Be³⁺ in a spherical cavity with a Robin wall: local-energy bounds

In atomic units, H = −½∇² − 4/r acts in the 3D continuum region r < 0.5, with ∂ψ/∂r = −0.25ψ at r = 0.5. Bound E, the lowest level with ℓ = 0, from both sides. Levels are counted within that sector.

Bounds are rounded outwards (lower ones down, upper ones up). Gaps come from the printed numbers.

Put r = ½x and write the radial function as f(x). On 0 < x < 1,
  Hf = [−2x f″ − 4f′ − 8f]/x.
The boundary condition is f′(1) = −(1/8)f(1). If f > 0 inside, E lies between the extremes of the local energy e = Hf/f (Barta). For e to stay finite, f needs f′(0) = −2f(0) (the cusp).

For f = a₀ + a₁x + a₂x² that means 2a₀ + a₁ = 0 and a₀ + 9a₁ + 17a₂ = 0, so f = 1 − 2x + x². It has a multiple zero at an end, and gives no two-sided bound.

Degree 4 allows:
  f = 28 − 56x + 63x² − 37x³ + 10x⁴,
  f′ = −56 + 126x − 111x² + 40x³,
  f″ = 126 − 222x + 120x²,
  x·Hf = −308x + 384x² − 104x³ − 80x⁴,
  e = (−308 + 384x − 104x² − 80x³)/(28 − 56x + 63x² − 37x³ + 10x⁴).
Expand both polynomials in x^j(1 − x)^(4 − j):
j | numerator | denominator | ratio
0 | −308 | 28 | −11.00
1 | −848 | 56 | −15.14
2 | −800 | 63 | −12.70
3 | −368 | 33 | −11.15
4 | −108 | 8 | −13.50
The denominators are positive, so f has no other zero and e is a weighted mean of the ratios. Rows 1 and 0, rounded outwards, prove −15.15 ≤ E ≤ −11.00. Subdivision sharpens that to −13.50 ≤ E ≤ −11.00, with e least at x = 1.

Degree 7 does better:
  f = 166 − 332x + 398x² − 309x³ + 186x⁴ − 83x⁵ + 26x⁶ − 4x⁷,
  f′ = −332 + 796x − 927x² + 744x³ − 415x⁴ + 156x⁵ − 28x⁶,
  f″ = 796 − 1854x + 2232x² − 1660x³ + 780x⁴ − 168x⁵,
  x·Hf = −2120x + 4232x² − 4968x³ + 3492x⁴ − 1520x⁵ + 240x⁶ + 32x⁷,
  e = (−2120 + 4232x − 4968x² + 3492x³ − 1520x⁴ + 240x⁵ + 32x⁶)/(166 − 332x + 398x² − 309x³ + 186x⁴ − 83x⁵ + 26x⁶ − 4x⁷).
Expand both polynomials in x^j(1 − x)^(7 − j):
j | numerator | denominator | ratio
0 | −2120 | 166 | −12.7711
1 | −10608 | 830 | −12.7807
2 | −24096 | 1892 | −12.7357
3 | −32068 | 2511 | −12.7710
4 | −26792 | 2100 | −12.7581
5 | −14088 | 1107 | −12.7263
6 | −4368 | 342 | −12.7719
7 | −612 | 48 | −12.7500
Rows 1 and 5, rounded outwards, prove −12.7808 ≤ E ≤ −12.7262. Subdivision sharpens that to −12.7722 ≤ E ≤ −12.7500, with e least near x = 0.05.

The next level in the sector is Δ ≈ 29.6 higher. Polynomials fitted to flatten e about a numerical solution's energy, checked exactly, give:
degree | lower | upper | gap/Δ | seconds
4 | −13.5 | −11.9 | 0.054 | 0.006
6 | −12.768 | −12.743 | 8.4e-4 | 0.01
8 | −12.75567 | −12.75547 | 6.8e-6 | 0.01
10 | −12.75556980 | −12.75556882 | 3.3e-8 | 0.03

At E ≈ −12.756 the eigenfunction's series begins 1 − 2x + 2.40x² − 1.86x³ + 1.14x⁴ − 0.547x⁵, and f/166 begins 1 − 2x + 2.40x² − 1.86x³ + 1.12x⁴ − 0.5x⁵. The printed f of degree 7 has ⟨r⟩ ≈ 0.3276, against 0.3276 for the eigenfunction (both uncertified). Its bounds are 7.5e-4 Δ apart, while its mean energy is only 1.5e-8 Δ above E (from unrounded values).

The sector's lowest level of H + gr² is concave in g, with slope ⟨r²⟩. Local-energy bounds put it above −12.63439 at g = 1, above −12.87709 at g = −1 and below −12.75556 at g = 0. The two chords give 0.12117 ≤ ⟨r²⟩ ≤ 0.12153.